Temple and Schur bounds for Cu₅ as a strip of 3 edge-sharing triangles

All 5 sites are Cu²⁺ (s = 1/2). H = Σ J Sᵢ·Sⱼ over 7 bonds (model values, cm⁻¹):
J = 40 on 1–2, 2–3, 3–4, 4–5
J = −12 on 1–3
J = −10 on 2–4, 3–5
Bound E(S), the lowest energy of total spin S, and find the ground state's spin.

Bounds are rounded outwards (lower ones down, upper ones up), and the squared elements w and the terms of Schur's sum are rounded up. Errors and differences come from the printed numbers.

With S(…) summing spins, H is H₀ = −12 S₁·S₃ + 40 S(1,3)·S₂ + 40 S₄·S₅ plus V = −10 S₂·S₄ + 40 S₃·S₄ − 10 S₃·S₅. If S(1,3), S(1,2,3) and S(4,5) have spins a, b and c, H₀ has Kambe's levels ε = −26 a(a+1) + 20 b(b+1) + 20 c(c+1) − 36. Piece by piece,
  −10 S₂·S₄ ≥ −10×(1/2)×(1/2) = −2.5
  40 S₃·S₄ ≥ −40×(1/2)×(1/2 + 1) = −30
  −10 S₃·S₅ ≥ −10×(1/2)×(1/2) = −2.5
So V ≥ −2.5 − 30 − 2.5 = −35.

By Weyl, a sector's nth level is at least its nth ε − 35; ρ is this bound for n = 2. Its first Kambe state has ⟨H⟩ = η ≥ E, where each bond of V adds J × projection factors × the dot product of the groups it joins. V's squared elements w to other states follow from 6j symbols, and only nonzero ones are listed. Temple gives E ≥ η − Σw/(ρ − η) if η < ρ. The Schur complement gives E ≥ L if L < ρ and Σ w/(ε − 35 − L) ≤ η − L.

S = 1/2, 5 multiplets: (a, b, c) = (1, 1/2, 0) at ε = −73, (1, 1/2, 1) at −33, (0, 1/2, 0) at −21, (0, 1/2, 1) at 19, …
  η = −73 + 0 + 0 + 0 = −73, and ρ = −68.
  To (1, 1/2, 1) at −33: w = (−10 − 2×40 − 2×10)²×1/48 < 252.09
  To (0, 1/2, 1) at 19: w = (40 + 10)²×1/16 = 156.25
  To (1, 3/2, 1) at 27: w = (−2×10 − 40 − 10)²×1/24 < 204.17
  Temple: E ≥ −73 − 612.51/5 ≥ −195.6, worse than Weyl's −108.
  Schur: L = −89.5 works, as 252.09/21.5 + 156.25/73.5 + 204.17/81.5 ≤ 11.726 + 2.126 + 2.506 = 16.358 ≤ 16.5.

S = 3/2, 4 multiplets: (a, b, c) = (1, 1/2, 1) at ε = −33, (1, 3/2, 0) at −13, (0, 1/2, 1) at 19, (1, 3/2, 1) at 27.
  η = −33 − 10×(−1/3)×(1/2)×(1/2) + 40×(2/3)×(1/2)×(1/2) − 10×(2/3)×(1/2)×(1/2) = −163/6, between −27.17 and −27.16, and ρ = −48.
  To (1, 3/2, 0) at −13: w = (−2×10 − 40 − 10)²×1/48 < 102.1
  To (0, 1/2, 1) at 19: w = (40 − 10)²×1/48 = 18.75
  To (1, 3/2, 1) at 27: w = (−2×10 − 40 + 10)²×5/144 < 86.81
  Temple fails, as η ≥ ρ.
  Schur: L = −52.5 works, as 102.1/4.5 + 18.75/36.5 + 86.81/44.5 ≤ 22.69 + 0.52 + 1.96 = 25.17 ≤ 25.33.

Diagonalization certifies −83.59 ≤ E(1/2) ≤ −83.58. Errors from that upper end, relative to η − E ≈ −73 + 83.58 = 10.58, with Schur and Ritz keeping the lowest Kambe states exactly:
  Weyl: ≥ −108 (231%)
  Temple: ≥ −195.6 (1059%)
  1 state: ≥ −89.5 (56%), ≤ −73 (100%)
  2 states: ≥ −85.7 (20%), ≤ −80.1 (33%)
  3 states: ≥ −84.9 (12%), ≤ −80.5 (29%)
  4 states: ≥ −84.00 (4.0%), ≤ −82.5 (10%)
Second-order perturbation theory, −73 − 252.09/40 − 156.25/92 − 204.17/100 ≈ −83.04, is too high by 5.1% of η − E.

For other spins Weyl gives E(5/2) ≥ −8 from (1, 3/2, 1). So S = 1/2 is lowest, by between −52.5 + 83.58 = 31.08 and −27.16 + 83.59 = 56.43 cm⁻¹.